Bottom of the lowest band, from local energies, in a one-dimensional lattice without a centre of inversion

A particle in the infinite continuum has H = −∇² + V, where

V = −0.6 C₁ − 0.6 C₂ − 0.2 C₃
C₁ = sin x
C₂ = sin 2x
C₃ = sin 3x

Here x is the position times the lattice's wave number b, and energies are in units of ħ²b²/2m. Bound the least energy E₀, which is measured from V's mean.

Bounds are rounded outwards (lower ones down, upper ones up). Percentages come from the printed numbers.

Term by term V ≥ −(0.6×1 + 0.6×1 + 0.2×1) = −1.4, and subdividing the cell proves V ≥ v = −1.17. To improve on E₀ ≥ −1.17, write H = (∇ + ∇S)†·(∇ + ∇S) + ε, with S real and periodic. Here ε = V + ∇²S − |∇S|² is the local energy of exp(−S). The first term is nonnegative and annihilates exp(−S), so min ε ≤ E₀ ≤ max ε (Barta).

Build S from C₁, C₂ and C₃. Each symmetrized wave C below has −∇²C = tC, so its coefficient in ∇Cᵢ·∇Cⱼ is that in CᵢCⱼ times (tᵢ + tⱼ − t)/2.

wave | t | size at most
C₁ | 1 | 1
C₂ | 4 | 1
C₃ | 9 | 1
C₄ = cos x | 1 | 1
C₅ = cos 2x | 4 | 1
C₆ = cos 3x | 9 | 1
C₇ = cos 4x | 16 | 1
C₈ = cos 5x | 25 | 1
C₉ = cos 6x | 36 | 1

C₁² = 1/2 − (1/2) C₅, so |∇C₁|² = 1/2 + (1/2) C₅
C₁C₂ = (1/2) C₄ − (1/2) C₆, so ∇C₁·∇C₂ = C₄ + C₆
C₁C₃ = (1/2) C₅ − (1/2) C₇, so ∇C₁·∇C₃ = (3/2) C₅ + (3/2) C₇
C₂² = 1/2 − (1/2) C₇, so |∇C₂|² = 2 + 2 C₇
C₂C₃ = (1/2) C₄ − (1/2) C₈, so ∇C₂·∇C₃ = 3 C₄ + 3 C₈
C₃² = 1/2 − (1/2) C₉, so |∇C₃|² = 9/2 + (9/2) C₉

For S = s₁C₁ + s₂C₂ + s₃C₃, ε has mean −0.5 s₁² − 2 s₂² − 4.5 s₃², and its terms include C₁ times −0.6 − s₁, C₂ times −0.6 − 4 s₂ and C₃ times −0.2 − 9 s₃.

The coefficients −0.6, −0.15 and −1/45 would make ∇²S cancel V. Tuned for a term-by-term estimate, S = −0.13 C₁ − 0.15 C₂ − 0.022 C₃ gives
ε = −0.055628 − 0.47 C₁ − 0.002 C₃ − 0.0588 C₄ − 0.01703 C₅ − 0.039 C₆ − 0.05358 C₇ − 0.0198 C₈ − 0.002178 C₉.
The waves add up to at most 0.6624 in size, so E₀ ≥ −0.719.

Tuned for the true minimum, S = −0.22 C₁ − 0.14 C₂ − 0.016 C₃ gives
ε = −0.064552 − 0.38 C₁ − 0.04 C₂ − 0.056 C₃ − 0.07504 C₄ − 0.03476 C₅ − 0.0616 C₆ − 0.04976 C₇ − 0.01344 C₈ − 0.001152 C₉.
At x = π/2, ε ≈ −0.402, and subdivision proves −0.404 ≤ ε ≤ 0.37 everywhere.

Since min ε is concave in S, it can be maximized numerically, and then proved by subdivision. The listed waves join S in order of their terms' sizes in the last ε above. The shortfall is measured from the upper end of −0.21717 ≤ E₀ ≤ −0.21716, which Ritz's method and a Schur complement give in 53 fully symmetric functions (the ground state is positive, so it has that symmetry).

waves in S | rounded coefficients of C₁, C₂, C₃ | E₀ ≥ | relative shortfall | time
C₁, C₂ and C₃ | −0.22, −0.15, −0.015 | −0.403 | 86% | 16 ms
+ C₄, C₆ | −0.41, −0.10, −0.016 | −0.290 | 34% | 24 ms
+ C₅, C₇, C₈, C₉ | −0.53, −0.11, −0.013 | −0.235 | 8.2% | 31 ms
+ 9 more from the previous row's ε | −0.55, −0.12, −0.012 | −0.2269 | 4.5% | 43 ms

Add one wave to C₁, C₂ and C₃ and optimize again. C₄ with a rounded coefficient of −0.21 gives E₀ ≥ −0.291 (removing 60% of the shortfall), C₅ with −0.059 gives −0.336 (36%), C₆ with −0.018 gives −0.335 (37%), C₇ with −0.0071 gives −0.344 (32%) and C₉ with 0.00042 gives −0.396 (3.8%). C₈ removes little or nothing.

Second-order perturbation theory gives −0.6²×(1/2)/1 − 0.6²×(1/2)/4 − 0.2²×(1/2)/9 ≈ −0.2272, which is provably too low, by about 4.6% of |E₀|.